Stability against breakup of charges (−1, −1, −1, +3, −1) of masses (1.5, 1.5, 1.5, 1, 1)

Five point charges move in continuous three-dimensional space, with H = Σ pᵢ²/2mᵢ + Σᵢ<ⱼ qᵢqⱼ/rᵢⱼ and ħ = 1. Particles 1 to 5 have charges −1, −1, −1, +3, −1 and masses 1.5, 1.5, 1.5, 1, 1. E is the bottom of the spectrum, at zero total momentum. No exclusion principle is imposed, as if identical particles were bosons or all had different internal states. Labels such as 14 name groups of particles. Is there a bound state, and by how much?

All bounds are rounded outwards (lower ones down, upper ones up). Percentages come from the printed numbers and, except the first trial function's, are rounded down.

By the HVZ theorem the continuum starts at the lowest breakup into two fragments. A trial energy proves binding only against lower bounds on those. A fragment with no attraction counts as 0, and a pair with attraction −g/r and ν = 1/mᵢ + 1/mⱼ has −g²/(2ν). Triples are bounded below by a verified local energy (Barta) or by their pairs, and quadruples by a splitting into triples. Upper bounds come from Gaussians or from their own breakups. Rounded outwards:
14, 24, 34: g = 3, ν = 5/3, energy −2.7
45: g = 3, ν = 2, energy −2.25
124, 134, 234: [−4.5740, −4.5674], at least 69% below its pair 14
145, 245, 345: [−4.1599, −4.1537], at least 53% below its pair 14
1234: [−5.6836, −5.5252]
1245, 1345, 2345: [−5.3362, −5.2013]

The breakups, up to symmetry, are:
fragments | their charges | energy
1234 + 5 | 0, −1 | [−5.6836, −5.5252]
1245 + 3 | 0, −1 | [−5.3362, −5.2013]
124 + 35 | +1, −2 | [−4.5740, −4.5674]
145 + 23 | +1, −2 | [−4.1599, −4.1537]
125 + 34 | −3, +2 | −2.7
123 + 45 | −3, +2 | −2.25
1235 + 4 | −4, +3 | 0
The lowest is 1234 + 5.

A first trial function is exp(−Σ aᵢⱼrᵢⱼ²), with a₁₄ = a₂₄ = a₃₄ = 0.54, a₄₅ = 0.0043 and the rest zero. Its kinetic energy is (3/2)Σaν ≈ (3/2)(3 × 0.54 × 5/3 + 0.0043 × 2) ≈ 4.06. Each ⟨1/r⟩ is √(8/(πΩ)), where Ω is the pair's resistance in a network of conductances aᵢⱼ: Ω₁₂ = Ω₁₃ = Ω₂₃ = 3.704, Ω₁₄ = Ω₂₄ = Ω₃₄ = 1.852, Ω₁₅ = Ω₂₅ = Ω₃₅ = 234.4, Ω₄₅ = 232.6. The potential energy is 3 × 0.8292 − 9 × 1.173 + 3 × 0.1042 − 3 × 0.1046 ≈ −8.07. The total, about −4.01, is 29% short of −5.6836.

Sums of such Gaussians, symmetrized and with every aᵢⱼ locally optimized as a random search adds terms, under a growing cap on their widths, give in ball arithmetic the upper bounds U. Margins are relative, and rounded down.
Gaussians | U | margin below −5.6836 | below −5.5252 (no proof) | seconds
1 | −5.00 | −12.1% | −9.51% | 0.1
4 | −5.47 | −3.76% | −1.00% | 0.3
12 | −5.52 | −2.88% | −0.0942% | 0.9
35 | −5.5386 | −2.56% | 0.242% | 2.2
100 | −5.5436 | −2.47% | 0.333% | 7.1
300 | −5.5443 | −2.46% | 0.345% | 43

The best U is 0.019 below the fragments' own upper bound, but two upper bounds prove nothing. Binding stays unproved until 1234 + 5 can be shown to lie above −5.5443. A separate splitting of H into triples gives E ≥ −6.010, so the binding energy is at most 0.485.

In the last trial state (⟨1/r⟩ is rounded so as to raise the energy, and ⟨r⟩ is uncertified):
pairs | qᵢqⱼ | ⟨1/r⟩ | ⟨r⟩ | ⟨r⟩ of the pair alone
12, 13, 23 | +1 | 0.94474 | 1.44 | –
14, 24, 34 | −3 | 1.4994 | 1.06 | 0.833
15, 25, 35 | +1 | 0.46596 | 3.66 | –
45 | −3 | 0.60846 | 3.46 | 1.00